Two-sided Dirac bounds for a muon bound to a Gaussian O nucleus

In the continuum in three dimensions (ħ = c = 1, unit mass), the radial Dirac equations are G′ + κG/r = (1 + E − V)F and F′ − κF/r = (1 − E + V)G, with V = −0.0584 erf(0.99r)/r. This models a fixed nucleus with Z = 8, with rounded parameters and no other forces, and mc² is taken as 105.7 MeV. Bound the lowest level above −1 for κ = −1 (1s1/2), κ = −2 (2p3/2) and κ = 1 (2p1/2). Errors are relative to the binding energy 1 − E.

Bounds are rounded outwards (lower ones down, upper ones up). Errors come from the printed numbers.

Eliminating F shows that Q = ∫[(G′ + κG/r)²/(1 + E − V) + (1 − E + V)G²] dr vanishes on an eigenfunction. Its denominator is positive for E > −1, as V ≤ 0. Completing the square with any guess y(r) for −F/G gives Q ≥ ∫(1 + y²)(L − E)G² dr, where L = V + (1 − y² + y′ − 2κy/r)/(1 + y²). So E ≥ inf L. Since Q falls as E rises, any G with Q < 0 at a trial energy under 1 puts a level below it (Talman's minimax). Averages are taken in G². From a simple start, and with coefficients from convex optimization, each step adds the term that does best and can be rounded and proved in interval arithmetic, with near ties going to the shorter formula. A few of the others, picked by rank, are compared with it, using unrounded and uncertified optima. The tables give L at a few radii, the lower bound's error, and the time to round and prove it. Errors are measured from the middle of a validated node count's interval.

Take κ = −1 (1s1/2). As V ≥ −0.0584/r, E ≥ √(1 − 0.0584²) ≥ 0.998293 (0.63%).
1. With y = 0.02923, y′ + 2y/r = 0.05846/r and L ≥ 0.998292, tightest at r = ∞.
2. Adding r/√(1 + r²) removes 42% of the error. That gain would be under 1% as large with e^(−r) and under 1% with r/(50 + r). With y = 0.007 + 0.02218r/√(1 + r²), y′ + 2y/r = 0.014/r + 0.02218(3 + 2r²)/(1 + r²)^(3/2) and L ≥ 0.9982969, tightest at r ≈ 29.
A node count gives 0.998303749 < E < 0.998303750.
step | L(4) | L(11) | L(23) | L(41) | L(70) | error | time
1 | 0.998295 | 0.998294 | 0.998293 | 0.998293 | 0.998293 | 0.69% | 20 ms
2 | 0.9983383 | 0.9983009 | 0.9982970 | 0.9982971 | 0.9982975 | 0.40% | 0.1 s
G = r e^(−0.058r) has ⟨V⟩ ≈ −0.0033765417 and ⟨0.058²/(1.99830406 − V)⟩ ≈ 0.0016805918, whose sum is below −0.00169594, so E ≤ 0.99830406 (0.018%). G = r^1.02 e^(−0.0591r) has ⟨V⟩ ≈ −0.0033740010 and ⟨(0.02/r − 0.0591)²/(1.99830392 − V)⟩ ≈ 0.0016779207, whose sum is below −0.00169608, so E ≤ 0.99830392 (0.010%). The Schrödinger equation gives about 0.99830510, rest mass included, which these bounds exclude even without the node count.

Take κ = −2 (2p3/2). As V ≥ −0.0584/r, E ≥ √(1 − (0.0584/2)²) ≥ 0.99957358908 (0.000072%).
1. With y = 0.0146032 − 0.0000000899466r/(5 + r), y′ + 4y/r = 0.0584128/r − 0.0000000899466(25 + 4r)/(5 + r)² and L ≥ 0.999573589, tightest at r ≈ 69.
A node count gives 0.99957358938 < E < 0.99957358939.
step | L(20) | L(48) | L(80) | L(120) | L(200) | error | time
1 | 0.99957359043 | 0.99957358905 | 0.99957358901 | 0.99957358905 | 0.99957358912 | 0.000090% | 0.1 s
G = r² e^(−0.029r) has ⟨V⟩ ≈ −0.00084679971 and ⟨0.029²/(1.999573612 − V)⟩ ≈ 0.00042041165, whose sum is below −0.000426388, so E ≤ 0.999573612 (0.0053%).

Take κ = 1 (2p1/2).
1. With y = −1.452/r + 0.0142, y′ − 2y/r = 4.356/r² − 0.0284/r and L ≥ 0.999563, tightest at r ≈ 64.
2. Adding r/(25 + r²) removes 98% of the error. That gain would be 94% as large with 1/(5 + r). With y = −1.452/r + 0.0146 − 0.04603r/(25 + r²), y′ − 2y/r = 4.356/r² − 0.0292/r + 0.04603(25 + 3r²)/(25 + r²)² and L ≥ 0.99957305, tightest at r ≈ 86.
3. Adding r e^(−0.1r) removes 49% of the error. That gain would be 94% as large with r/√(400 + r²). With y = −1.4529/r + 0.014604 − 0.04566r/(25 + r²) + 0.0000073r e^(−0.1r), y′ − 2y/r = 4.3587/r² − 0.029208/r + 0.04566(25 + 3r²)/(25 + r²)² − 0.00000073(10 + r)e^(−0.1r) and L ≥ 0.999573137, tightest at r ≈ 44 and 99.
A node count gives 0.9995732260 < E < 0.9995732261.
step | L(20) | L(48) | L(80) | L(120) | L(200) | error | time
1 | 0.999720 | 0.999567 | 0.999564 | 0.999570 | 0.999579 | 2.4% | 90 ms
2 | 0.99957323 | 0.99957324 | 0.99957306 | 0.99957310 | 0.99957325 | 0.041% | 0.3 s
3 | 0.999573181 | 0.999573145 | 0.999573143 | 0.999573144 | 0.999573213 | 0.021% | 0.4 s
G = r² e^(−0.029r) has ⟨V⟩ ≈ −0.00084679971 and ⟨(3/r − 0.029)²/(1.999573258 − V)⟩ ≈ 0.00042005748, whose sum is below −0.000426742, so E ≤ 0.999573258 (0.0075%).

Without the node counts, the best bounds above put E(−2) − E(−1) between 0.13420 and 0.13495 MeV, and E(1) − E(−2) between −0.000051 and −0.000034 MeV, which fixes the sign of this spin–orbit splitting.